Sums of squares for a spin-½ chain with XYY, YYX and Z terms

Each site n ∈ ℤ has a spin ½, with Pauli matrices Xₙ, Yₙ, Zₙ, and

H = Σₙ [XₙYₙ₊₁Yₙ₊₂ + YₙYₙ₊₁Xₙ₊₂ + 0.5 Zₙ].

Bound the ground-state energy per site, e, by writing H as a constant plus squares.

Bounds are rounded outwards (lower ones down, upper ones up), but values after ≈ are rounded to the nearest. Gaps come from the printed numbers.

Term by term, e ≥ −2.5. Anticommuting terms do better, with a term shared among its translates where that helps: ((1/3)X₁Y₂Y₃ + (1/3)X₂Y₃Y₄ + (1/3)X₃Y₄Y₅ + 0.5Z₃)² = 7/12 and ((1/3)Y₁Y₂X₃ + (1/3)Y₂Y₃X₄ + (1/3)Y₃Y₄X₅)² = 1/3, so e ≥ −√(7/12) − √(1/3) ≥ −1.342.

A square A†A has a nonnegative mean, and a Pauli string's lies in [−1, 1]. Write ≃ for equality once summed over translates.
A = 8 + 3Z₃ + 4Y₁Y₂X₃ + 4Y₂Y₃X₄ + 4Y₃Y₄X₅ has A†A = 121 + 48Z₃ + 64Y₁Y₂X₃ + 64Y₂Y₃X₄ + 64Y₃Y₄X₅ ≃ 121 + 48Z₁ + 192Y₁Y₂X₃.
B = 8 + 3Z₃ + 4X₁Y₂Y₃ + 4X₂Y₃Y₄ + 4X₃Y₄Y₅ has B†B = 121 + 48Z₃ + 64X₁Y₂Y₃ + 64X₂Y₃Y₄ + 64X₃Y₄Y₅ ≃ 121 + 48Z₁ + 192X₁Y₂Y₃.
The summand of H is then ≃ (1/192) A†A + (1/192) B†B − 121/96, so e ≥ −121/96 ≈ −1.2604.

Matrix-product states of bond dimension χ give e ≤ −1.054 (χ = 2), −1.156 (χ = 4) and −1.166 (χ = 8 to 32). From its unrounded means, the best has ⟨A†A⟩ = 9.0 and ⟨B†B⟩ = 9.0. With their weights these contribute 0.047 + 0.047 = 0.094, which up to rounding is its excess over −121/96. The best product state found has −0.825, which puts the correlation energy at about 0.341. Gaps to −1.166 below are fractions of that.

A semidefinite program finds the best squares built from all strings, of limited length, in a window of sites, with leftover terms of H bounded by their size:

most factors | most sites spanned | window | strings | e ≥ | gap | time
1 | 1 | 4 | 13 | −2.5 | 391% | 0.01 s
1 | 1 | 12 | 37 | −2.5 | 391% | 0.01 s
2 | 2 | 4 | 40 | −1.489 | 95% | 0.02 s
2 | 2 | 10 | 112 | −1.461 | 87% | 0.04 s
2 | 3 | 6 | 100 | −1.312 | 43% | 0.04 s
3 | 3 | 4 | 112 | −1.461 | 87% | 0.03 s
3 | 3 | 6 | 208 | −1.259 | 27% | 0.1 s
2 | 3 | 10 | 184 | −1.293 | 37% | 0.1 s
3 | 3 | 8 | 304 | −1.221 | 16% | 0.6 s
3 | 3 | 12 | 496 | −1.212 | 13% | 5 s
3 | 4 | 6 | 397 | −1.259 | 27% | 0.7 s
4 | 4 | 6 | 640 | −1.259 | 27% | 2 s

So −1.212 ≤ e ≤ −1.166. The lower bound comes from the row (3, 3, 12), by a separate certificate that is not printed.

uncertified mean | best row's optimum | trial state
XₙYₙ₊₁Yₙ₊₂ | −0.514 | −0.452
YₙYₙ₊₁Xₙ₊₂ | −0.514 | −0.452
Zₙ | −0.367 | −0.526